Order of two Bloch levels at Γ in a tetragonal lattice with space group P4̄2c

A particle in the infinite continuum has H = −∇² + V, with

V = 0.3 C₁ − 0.3 C₂ + 0.5 C₃ + 0.5 C₄
C₁ = cos x + cos y
C₂ = cos 2z
C₃ = cos x sin z − cos y sin z
C₄ = sin x sin y sin 2z

The coordinates are the phases bᵢ·r of the cell's reciprocal basis, so ∇² = ∂x² + ∂y² + 0.25∂z², with energies in units of ħ²b₁²/2m. Reciprocal vectors G = (h, j, l) have integer entries, and |G|² = h² + j² + 0.25l².

At Bloch vector k = (0, 0, 0), sector A is even under (x, y, z) → (−x, y, −z + π), and odd under (−y, −x, z + π). Sector B is odd under (−y, −x, z + π) and (−x, y, −z + π). Bound their lowest levels, E_A and E_B, and Δ = E_B − E_A.

Bounds are rounded outwards (lower ones down, upper ones up), and each term in a sum's upper bound is rounded up. Percentages, and bounds on Δ for this V, come from the printed numbers.

Term by term V ≥ −(0.3×2 + 0.3×1 + 0.5×2 + 0.5×1) = −2.4, and subdividing the cell proves V ≥ v = −0.901.

Sector A has symmetrized waves of kinetic energy 0.25, 1, 1.25, …, of which seven are needed.

function | kinetic energy t | mean square
f₁ = sin z | 0.25 | 1/2
f₂ = cos x − cos y | 1 | 1
f₃ = cos x sin z + cos y sin z | 1.25 | 1/2
f₄ = cos x cos 2z − cos y cos 2z | 2 | 1/2
f₅ = sin x sin y cos z | 2.25 | 1/8
f₆ = sin 3z | 2.25 | 1/2
f₇ = sin x sin y cos 3z | 4.25 | 1/8

C₁f₁ = f₃
C₂f₁ = −(1/2) f₁ + (1/2) f₆
C₃f₁ = (1/2) f₂ − (1/2) f₄
C₄f₁ = (1/2) f₅ − (1/2) f₇
Vf₁ = 0.15 f₁ + 0.25 f₂ + 0.3 f₃ − 0.25 f₄ + 0.25 f₅ − 0.15 f₆ − 0.25 f₇

So f₁ has energy θ = 0.25 + 0.15 = 0.4, and squared couplings (after normalization) w₂ = 0.25²×2 = 0.125, w₃ = 0.3² = 0.09, w₄ = 0.25² = 0.0625, w₅ = 0.25²/4 = 0.015625, w₆ = 0.15² = 0.0225 and w₇ = 0.25²/4 = 0.015625. W = V − v is nonnegative with mean 1.051 in f₁, so Cauchy–Schwarz gives W ≥ |Wf₁⟩⟨Wf₁|/⟨f₁, Wf₁⟩ (Aronszajn). This rank-one term lifts the lowest level of −∇² + v from −0.651 to at least E, for any E between that and the next level, 0.099, at which Σ w/(t + v − E) ≤ 1.051²/(E + 0.651) − 1.051. At E = −0.1 the left side is 0.125/0.199 + 0.09/0.449 + 0.0625/1.199 + 0.038125/1.449 + 0.015625/3.449 ≤ 0.629 + 0.201 + 0.053 + 0.027 + 0.005 = 0.915 and the right is at least 0.953, so E_A ≥ −0.1. V averages 0 in f₂, so f₁ + u f₂ has energy (0.4 + u + 2 u²)/(1 + 2 u²), and u = −0.33 gives E_A ≤ 0.24.

Sector B starts at t = 0.25, 1.25, 2, …, of which six are needed.

function | t | mean square
g₁ = cos z | 0.25 | 1/2
g₂ = cos x cos z + cos y cos z | 1.25 | 1/2
g₃ = cos x sin 2z − cos y sin 2z | 2 | 1/2
g₄ = sin x sin y sin z | 2.25 | 1/8
g₅ = cos 3z | 2.25 | 1/2
g₆ = sin x sin y sin 3z | 4.25 | 1/8

C₁g₁ = g₂
C₂g₁ = (1/2) g₁ + (1/2) g₅
C₃g₁ = (1/2) g₃
C₄g₁ = (1/2) g₄ + (1/2) g₆
Vg₁ = −0.15 g₁ + 0.3 g₂ + 0.25 g₃ + 0.25 g₄ − 0.15 g₅ + 0.25 g₆

Here θ = 0.25 − 0.15 = 0.1, and w₂ = 0.3² = 0.09, w₃ = 0.25² = 0.0625, w₄ = 0.25²/4 = 0.015625, w₅ = 0.15² = 0.0225 and w₆ = 0.25²/4 = 0.015625. Now W has mean 0.751, and E = −0.11 lies between −0.651 and 0.349. The sum is 0.09/0.459 + 0.0625/1.209 + 0.038125/1.459 + 0.015625/3.459 ≤ 0.197 + 0.052 + 0.027 + 0.005 = 0.281, against 0.751²/0.541 − 0.751 ≥ 0.291, so E_B ≥ −0.11. V averages −0.15 in g₂, so g₁ + u g₂ has energy (0.1 + 0.6 u + 1.1 u²)/(1 + u²), and u = −0.28 gives E_B ≤ 0.02.

So far −0.35 ≤ Δ ≤ 0.12, which leaves the order open. Now let P project on a sector's n functions of least kinetic energy, listed above or not. Ritz's upper bound ignores the rest. Schur's lower bound keeps the couplings to them, but lowers V to −0.901 among them. Aronszajn's lowers W = V + 0.901 ≥ 0 to WP(PWP)⁻¹PW, and also bounds the second level, which Temple's inequality needs.

sector | n | Ritz (upper) | Schur | Aronszajn | Temple | (upper − best lower)/splitting | time
A | 1 | 0.40 | −0.23 | −0.10 | no bound | 298% | 4 ms
A | 3 | 0.176 | 0.113 | 0.118 | 0.019 | 35% | 4 ms
A | 7 | 0.147 | 0.134 | 0.135 | 0.098 | 7.1% | 4 ms
A | 17 | 0.13803 | 0.13706 | 0.13709 | 0.13180 | 0.56% | 5 ms
A | 41 | 0.1372120 | 0.1372058 | 0.1372059 | 0.1371313 | 0.0036% | 8 ms
A | 94 | 0.13720631 | 0.13720630 | 0.13720630 | 0.13720623 | 6.0×10⁻⁶% | 19 ms
B | 1 | 0.10 | −0.16 | −0.11 | −0.36 | 125% | 4 ms
B | 3 | −0.011 | −0.041 | −0.039 | −0.067 | 17% | 4 ms
B | 7 | −0.0252 | −0.0324 | −0.0320 | −0.0485 | 4.0% | 4 ms
B | 17 | −0.03065 | −0.03087 | −0.03086 | −0.03196 | 0.12% | 5 ms
B | 38 | −0.0308370 | −0.0308387 | −0.0308387 | −0.0308543 | 0.0010% | 8 ms

Hence −0.16804501 ≤ Δ ≤ −0.16804330, and B is lower. Among all the levels at this k (uncertified), E_A is band 3 and E_B is band 2.

First-order perturbation theory gives Δ = −0.3. Second order gives 0.4 − 0.125/0.75 − 0.09/1 − 0.0625/1.75 − 0.038125/2 − 0.015625/4 ≈ 0.085 for A, which is provably too low, by about 31% of |Δ|. For B it gives 0.1 − 0.09/1 − 0.0625/1.75 − 0.038125/2 − 0.015625/4 ≈ −0.049, which is provably too low, by about 11% of |Δ|.

With λV in place of V, the two unrounded second-order sums predict Δ ≈ −0.3 λ + 0.16667 λ².

λ | predicted | certified Δ
−1 | 0.467 | [0.411, 0.412]
0.25 | −0.0646 | [−0.0647, −0.0646]
0.5 | −0.108 | [−0.111, −0.110]
1 | −0.133 | [−0.169, −0.168]
2 | 0.0667 | [−0.249, −0.248]
4 | 1.47 | [−0.423, −0.422]